Is Seidl's plan optimal for two particles with a Gaussian repulsion?

On a continuous line, the unit cells from x = 0 to 11 have constant densities ρ = A 0.4, B 0.3, C 0.3, D 0.2, E 0.2, F 0.1, G 0.1, H 0.1, J 0.1, K 0.1, L 0.1. Pairs at distance d repel with w = exp(−d²/42.25). V is the least mean repulsion of any plan, a joint distribution of the 2 positions with density ρ.

Bounds on V are rounded outwards (lower ones down, upper ones up), and percentages come from the printed numbers. Numbers after “at least” are rounded down, and those after “within” up, as is the constant κ.

With ∫xρ = 7.8 and ∫x²ρ ≈ 49.47, the mean d² of a pair is at most 2(49.47 − 60.84/2) = 38.1, which would need a fixed centre of mass. As w is falling and convex in d², V ≥ 0.405.

The running totals of ρ are 0.4, 0.7, 1, 1.2, 1.4, 1.5, 1.6, 1.7, 1.8, 1.9, 2. Seidl's plan puts particles where they reach t and t + 1, for t uniform in (0, 1), moving linearly through
t | positions | repulsion, at the unrounded positions
0 | 0, 3 | 0.808
0.2 | 0.5, 4 | 0.748
0.4 | 1, 5 | 0.685
0.5 | 1.33, 6 | 0.597
0.6 | 1.67, 7 | 0.510
0.7 | 2, 8 | 0.427
0.8 | 2.33, 9 | 0.349
0.9 | 2.67, 10 | 0.280
1 | 3, 11 | 0.220
Integrating over t gives V ≤ 0.5603578. The plan would be optimal if w were convex in d, but w is concave below d ≈ 4.60. The tangent at d = 7.29 stays under w down to 0, and using it on that stretch makes w convex and gives V ≥ 0.5090915. The two differ because neighbours come within 3.00.

A plan on cell centres becomes a continuous one, with the same distances, when all particles slide together across their cells. This one gives V ≤ 0.5483:
probability | cells | d | repulsion, rounded
0.2 | AE | 4 | 0.6848
0.1 | AF | 5 | 0.5534
0.1 | AG | 6 | 0.4265
0.1 | BH | 6 | 0.4265
0.1 | BJ | 7 | 0.3136
0.1 | BK | 8 | 0.2199
0.2 | CD | 1 | 0.9766
0.1 | CL | 8 | 0.2199

For a lower bound, take any plan and round each coordinate up or down at random, independently and without bias, to a mesh of spacing h. That adds a variance of h²/6 on average, so if w″ ≤ κ the repulsion rises by at most κh²/6 for each pair. Here w″ peaks at d² = 63.375, and κ = 0.0212 suffices. Whatever the plan, each cell's weight goes equally to its ends, giving node occupations m. So for any potential u on the nodes, the rounded plan costs at least the mesh bound, Σmu + min(repulsion − Σu), minimized over all their configurations. For h = 1, with an optimal u rounded:
x = 0, 1, 2, 3, 4, 5, 6, 7, 8, 9, 10, 11: m = 0.2, 0.35, 0.3, 0.25, 0.2, 0.15, 0.1, 0.1, 0.1, 0.1, 0.1, 0.05; u = 0.4907, 0.6176, 0.7191, 0.786, 0.7626, 0.6347, 0.5079, 0.381, 0.2681, 0.1665, 0.0728, 0
Rounded down, Σmu is 1.11388 and the minimum is −0.57214, with particles at 1 and 8.

Finer meshes, with upper bounds from sliding plans across cells of side h (the best of which stands for V in gap/V), give
h | nodes | mesh bound | κh²/6, rounded up | V ≥ | V ≤ | gap/V | time
1 | 12 | 0.5417 | 0.0036 | 0.5381 | 0.5483 | 1.9% | 0.02 s
1/2 | 23 | 0.54399 | 0.00089 | 0.54310 | 0.54558 | 0.46% | 0.02 s
1/4 | 45 | 0.54439 | 0.00023 | 0.54416 | 0.54484 | 0.12% | 0.02 s
1/8 | 89 | 0.544520 | 0.000056 | 0.544464 | 0.544640 | 0.032% | 0.03 s
1/16 | 177 | 0.544555 | 0.000014 | 0.544541 | 0.544585 | 0.0081% | 0.08 s
1/32 | 353 | 0.5445643 | 0.0000035 | 0.5445608 | 0.5445718 | 0.0020% | 0.2 s

In the finest mesh plan, particles come as close as 0.031, and the centre of mass has variance 1.7, against 2.7 in Seidl's. A particle's mean distance to its nearest neighbour, by its cell, is (uncertified)
cell | A | B | C | D | E | F | G | H | J | K | L
Seidl's plan | 3.50 | 5.00 | 7.00 | 3.25 | 3.75 | 4.33 | 5.00 | 5.67 | 6.33 | 7.00 | 7.67
mesh plan | 4.94 | 6.62 | 3.46 | 0.86 | 4.02 | 5.12 | 5.76 | 6.40 | 7.02 | 7.65 | 8.30

The best of these bounds are 0.5445608 ≤ V ≤ 0.5445718, so Seidl's plan is too high by at least 2.8%. Changing the range in w = exp(−d²/s), and taking the better of the mesh h = 1/16 and the bounds from Seidl's plan:
s | V ≥ | V ≤ | Seidl's plan | which is
4 | 0.02195 | 0.02196 | 0.02196 | optimal, as the tangent at d = 2.25 leaves w unchanged at all its distances
16 | 0.267648 | 0.267681 | 0.267681 | within 0.013%, but not proved optimal
110.25 | 0.7586 | 0.7587 | 0.7888 | too high by at least 3.9%
380.25 | 0.9143 | 0.9145 | 0.9315 | too high by at least 1.8%